Delsarte–Yudin bounds for 23 particles on the sphere S²⁰ with the softened repulsion 1/(r² + 2)

N = 23 classical particles lie on the unit sphere in ℝ²¹, and r is the chord between two. The energy E sums 1/(r² + 2) over all 253 pairs, and E₀ is its minimum.

Bounds are rounded outwards (lower ones down, upper ones up). Gaps come from the printed bounds.

With t = x·y = 1 − r²/2, a pair has f(t) = 1/(4 − 2t). The zonal polynomials of S²⁰ are P₁ = t, P₂ = (21t² − 1)/20, P₃ = (23t³ − 3t)/20, P₄ = (575t⁴ − 138t² + 3)/440, … By the addition theorem, each structure factor S_k = 1 + (2/23) Σ_pairs P_k(t) is a sum of squares. For h = Σ c_k P_k,
E = 264.5 c₀ − 11.5 h(1) + Σ_pairs (f − h) + 11.5 Σ_(k≥1) c_k S_k,
so E₀ ≥ 264.5 c₀ − 11.5 h(1) if h ≤ f and c₁, c₂, … ≥ 0.

Where should h touch f? The uniform moments are ⟨t^j⟩ = 0, 1/21, 0, … If S₁ to S_m vanished, a particle's 22 partners would have Σ t^j = 23⟨t^j⟩ − 1 = −1, 2/21, −1, … up to j = m. Rule m, the Gauss or Radau quadrature for these sums, puts w partners at each root t of a polynomial. As f's derivatives are nonnegative, its Hermite interpolant there is an h ≤ f. Each has c_k ≥ 0, and proves E₀ ≥ 11.5 Σ w f. The last column is the rule's own 1 + Σ w P_(m+1)(t), which no real configuration can make negative. All entries are calculated from the unrounded t and w.
m | polynomial | t (w) | f(t) | lower bound | S_(m+1)
1 | 22t + 1 | −1/22 (22) | 0.2444 | 61.8444 | −0.052
2 | (t + 1)(441t + 19) | −1 (0.05), −0.043 (21.95) | 0.1667, 0.2447 | 61.8672 | 1.1
At m = 3, 21t² + 420t + 19 has a root outside (−1, 1). Rule 2 has S₄ = 1.2, S₅ = 0.91, S₆ = 1.0, S₇ = 0.95, S₈ = 1.1, and nothing negative up to k = 14, so by duality those degrees add nothing.

For an explicit h of degree 2, round the nodes to −1, −0.05, −0.05 (doubled where h is tangent). Calculated unrounded and shown to 6 decimals, f's divided differences are
order 0: 0.166667, 0.243902, 0.243902
order 1: 0.081301, 0.118977
order 2: 0.039659
h = 0.166667 + 0.081301(t + 1) + 0.039659(t + 1)(t + 0.05)
= 0.24995 + 0.122943t + 0.039659t²
= 0.251839 + 0.122943 P₁ + 0.03777 P₂.
Here f − h = (t + 1)(t + 0.05)² f⁽³⁾(ξ)/6 ≥ 0, h(1) = 0.412552 and E₀ ≥ 61.867.

The best of 1000 numerical descents has, numerically, 2 kinds of site (12 + 11). Its pairs lie at t = −1/10 (×55), −1/11 (×66), 0 (×132), where f = 0.2381, 0.2391, 0.2500. Its verified energy gives 61.8672 ≤ E₀ ≤ 61.8779. Random positions average 64.029, so the correlation energy (the amount that the upper bound saves) is 2.151. Relative to the correlation energy, the gap is 1.6% at degree 1 and 0.50% at 2.

Of the remaining gap of 0.0107, Σ (f − h) supplies 99.9% (all shares are uncertified, and from unrounded values). Here the trial's pairs are assigned to the relaxed optimum's nearest shell in t:
r | partners, relaxed | partners, trial | share of gap
1.444 | 21.9 | 22 | 99.9%
2.000 | 0.055 | 0 | 0%
The S_k supply 0.1%. Forbidding P_k at degree 2 adds the last column to the relative gap. A 0 means zero within the solvers' tolerance.
k | c_k | relaxed S_k | trial S_k | share of gap | loss
1 | 0.123 | 0 | 0 | 0% | 916%
2 | 0.0380 | 0 | 2.0×10⁻⁵ | 0.1% | 1.1%

No slack term can exceed the gap, so a ground state has every r ≥ 1.01 (by interval bounds on the last f − h; the trial's least is 1.414) and S₁ ≤ 0.0107/(11.5c₁) ≤ 0.0076, or |Σx| ≤ 0.42.